Thermal correlation of the spin-½ XYZ model on the square lattice with two types of bond at T = 25

The infinite square lattice has sites A and B in each cell (x,y). With a bare letter meaning cell 0, the bonds of type 1 are the translates of A–A(0,1), A–B and A–B(−1,0); those of type 2 are the translates of B–B(0,1). Each site has Pauli matrices X, Y, Z, and H is the sum of −XᵢXⱼ + 2 YᵢYⱼ − 3 ZᵢZⱼ over bonds of type 1 and −(1/2) XᵢXⱼ + YᵢYⱼ − (3/2) ZᵢZⱼ over bonds of type 2. Bound ⟨Z₁Z₂⟩, where spin 1 is on A and spin 2 is on A(0,1), in any equilibrium state at temperature T = 25 that has all of H's symmetries.

Bounds are rounded outwards (lower ones down, upper ones up), unless marked "about". Gaps come from the printed numbers.

In equilibrium no local operator a can lower the free energy, which gives the energy–entropy balance ⟨a†[H,a]⟩/T ≥ ⟨a†a⟩ ln(⟨a†a⟩/⟨aa†⟩). The right side is convex, and so at least its tangent (1 + t)⟨a†a⟩ − c⟨aa†⟩ whenever c ≥ eᵗ.

Number the nearby sites 3 = A(0,−1), 4 = B, 5 = B(−1,0), 6 = A(0,2), 7 = B(0,1), 8 = B(−1,1). Then [H, X₁] = −4iZ₁Y₂ − 4iZ₁Y₃ − 6iY₁Z₂ − 6iY₁Z₃ − 4iZ₁Y₄ − 6iY₁Z₄ − 4iZ₁Y₅ − 6iY₁Z₅ and [H, Z₁] = 2iY₁X₂ + 2iY₁X₃ + 4iX₁Y₂ + 4iX₁Y₃ + 2iY₁X₄ + 4iX₁Y₄ + 2iY₁X₅ + 4iX₁Y₅, and so on. Symmetry, with complex conjugation, reduces the averages needed below to m₁ = ⟨Z₁Z₂⟩, m₂ = ⟨X₁X₂⟩, m₃ = ⟨Y₁Y₂⟩, m₄ = ⟨Y₁Y₄⟩, m₅ = ⟨Z₁Z₄⟩, m₆ = ⟨Y₂Y₃⟩, m₇ = ⟨Y₂Y₄⟩, m₈ = ⟨Z₂Z₃⟩, m₉ = ⟨Z₂Z₄⟩, m₁₀ = ⟨X₁X₄⟩, m₁₁ = ⟨X₂X₃⟩ and m₁₂ = ⟨X₂X₄⟩. Each inequality is scaled to whole numbers.

For a lower bound:
a = X₂ + X₁ + iY₁Z₂ + iZ₁Y₂ has ⟨a†a⟩ = 4 − 4m₁ + 4m₂ + 4m₃, ⟨aa†⟩ = 4 + 4m₁ + 4m₂ − 4m₃ and ⟨a†[H,a]⟩ = −40 + 64m₁ − 32m₂ − 56m₃ − 32m₄ + 48m₅ − 16m₆ − 32m₇ − 24m₈ − 48m₉ + 16m₁₀ + 8m₁₁ + 16m₁₂, and with t = 1/2, c = 5/3 gives −35 + 571m₁ − 23m₂ − 559m₃ − 48m₄ + 72m₅ − 24m₆ − 48m₇ − 36m₈ − 72m₉ + 24m₁₀ + 12m₁₁ + 24m₁₂ ≥ 0.
a = −iY₂ + X₁Z₂ + iY₁ − Z₁X₂ has ⟨a†a⟩ = 4 − 4m₁ − 4m₂ − 4m₃, ⟨aa†⟩ = 4 + 4m₁ + 4m₂ − 4m₃ and ⟨a†[H,a]⟩ = −32 + 56m₁ + 40m₂ + 16m₃ − 32m₄ + 48m₅ + 16m₆ + 32m₇ − 24m₈ − 48m₉ + 16m₁₀ − 8m₁₁ − 16m₁₂, and with t = 1/2, c = 5/3 gives −23 + 559m₁ + 535m₂ − m₃ − 48m₄ + 72m₅ + 24m₆ + 48m₇ − 36m₈ − 72m₉ + 24m₁₀ − 12m₁₁ − 24m₁₂ ≥ 0.
a = X₂ − X₁ − iY₁Z₂ + iZ₁Y₂ has ⟨a†a⟩ = 4 − 4m₁ − 4m₂ − 4m₃, ⟨aa†⟩ = 4 + 4m₁ − 4m₂ + 4m₃ and ⟨a†[H,a]⟩ = −8 + 32m₁ + 16m₂ − 8m₃ − 32m₄ + 48m₅ + 16m₆ + 32m₇ − 24m₈ − 48m₉ + 16m₁₀ − 8m₁₁ − 16m₁₂, and with t = 1, c = 11/4 gives 67 + 507m₁ − 59m₂ + 467m₃ − 32m₄ + 48m₅ + 16m₆ + 32m₇ − 24m₈ − 48m₉ + 16m₁₀ − 8m₁₁ − 16m₁₂ ≥ 0.
The positive operator (1 + Z₂Z₄)(1 − Z₁Z₄) gives 1 − m₁ − m₅ + m₉ ≥ 0.
The positive operator (1 + Z₂Z₃)(1 + Z₁Z₃) gives 1 + 2m₁ + m₈ ≥ 0.
Added with weights 5, 1, 6, 698, 349, these make 1251 + 6456m₁ + 66m₂ + 6m₃ − 480m₄ + 22m₅ − 11m₈ − 22m₉ + 240m₁₀ ≥ 0. As no m exceeds 1 in size, m₁ ≥ −1049/3228, about −0.325.

For an upper bound:
a = X₂ − X₁ + iY₁Z₂ − iZ₁Y₂ has ⟨a†a⟩ = 4 + 4m₁ − 4m₂ + 4m₃, ⟨aa†⟩ = 4 − 4m₁ − 4m₂ − 4m₃ and ⟨a†[H,a]⟩ = 8 + 32m₁ − 8m₃ − 32m₄ + 48m₅ − 16m₆ − 32m₇ + 24m₈ + 48m₉ + 16m₁₀ − 8m₁₁ − 16m₁₂, and with t = 1, c = 11/4 gives 83 − 443m₁ − 75m₂ − 483m₃ − 32m₄ + 48m₅ − 16m₆ − 32m₇ + 24m₈ + 48m₉ + 16m₁₀ − 8m₁₁ − 16m₁₂ ≥ 0.
a = X₂ + X₁ − iY₁Z₂ − iZ₁Y₂ has ⟨a†a⟩ = 4 + 4m₁ + 4m₂ − 4m₃, ⟨aa†⟩ = 4 − 4m₁ + 4m₂ + 4m₃ and ⟨a†[H,a]⟩ = 40 + 64m₁ + 48m₂ − 56m₃ − 32m₄ + 48m₅ + 16m₆ + 32m₇ + 24m₈ + 48m₉ + 16m₁₀ + 8m₁₁ + 16m₁₂, and with t = 3/2, c = 9/2 gives 60 − 159m₁ + 62m₂ + 161m₃ − 8m₄ + 12m₅ + 4m₆ + 8m₇ + 6m₈ + 12m₉ + 4m₁₀ + 2m₁₁ + 4m₁₂ ≥ 0.
a = −iY₂ − X₁Z₂ + iY₁ + Z₁X₂ has ⟨a†a⟩ = 4 + 4m₁ + 4m₂ − 4m₃, ⟨aa†⟩ = 4 − 4m₁ − 4m₂ − 4m₃ and ⟨a†[H,a]⟩ = 32 + 56m₁ + 40m₂ − 48m₃ − 32m₄ + 48m₅ + 16m₆ + 32m₇ + 24m₈ + 48m₉ + 16m₁₀ + 8m₁₁ + 16m₁₂, and with t = 3/2, c = 9/2 gives 58 − 161m₁ − 165m₂ − 62m₃ − 8m₄ + 12m₅ + 4m₆ + 8m₇ + 6m₈ + 12m₉ + 4m₁₀ + 2m₁₁ + 4m₁₂ ≥ 0.
The positive operator (1 − Z₂Z₄)(1 − Z₁Z₄) gives 1 + m₁ − m₅ − m₉ ≥ 0.
Added with weights 4, 13, 3, 368, these make 1654 − 3954m₁ + 11m₂ − 25m₃ − 256m₄ + 16m₅ + 192m₈ + 16m₉ + 128m₁₀ ≥ 0. As no m exceeds 1 in size, m₁ ≤ 383/659, about 0.581.

Imposing this for every a on k connected sites, at 12 equally spaced t up to ±0.6875, with stationarity and positive density matrices on k + 1 sites, is a semidefinite program. Gaps are relative to a 14-site cluster's uncertified 0.12.
k | shapes of k sites | unknown averages | m₁ ≥ | m₁ ≤ | gap | time
1 | 2 | 9 | −1.000 | 1.000 | 1667% | 0.1 s
2 | 3 | 24 | −0.024 | 0.327 | 293% | 0.3 s
3 | 6 | 303 | 0.047 | 0.225 | 148% | 10 s

At k = 3, the range is [−1.000, 1.000] without the balance inequalities, [0.030, 0.704] with only the negative t, [0.043, 0.225] with only the positive t, and [0.045, 0.229] with four t up to ±0.5625. Leaving out stationarity changes neither end by as much as 0.001. At other temperatures, with the t spaced to suit, it is [0.025, 0.035] at T = 100, [0.042, 0.082] at T = 50, [−0.024, 0.633] at T = 25/2 and [−0.212, 0.972] at T = 25/4.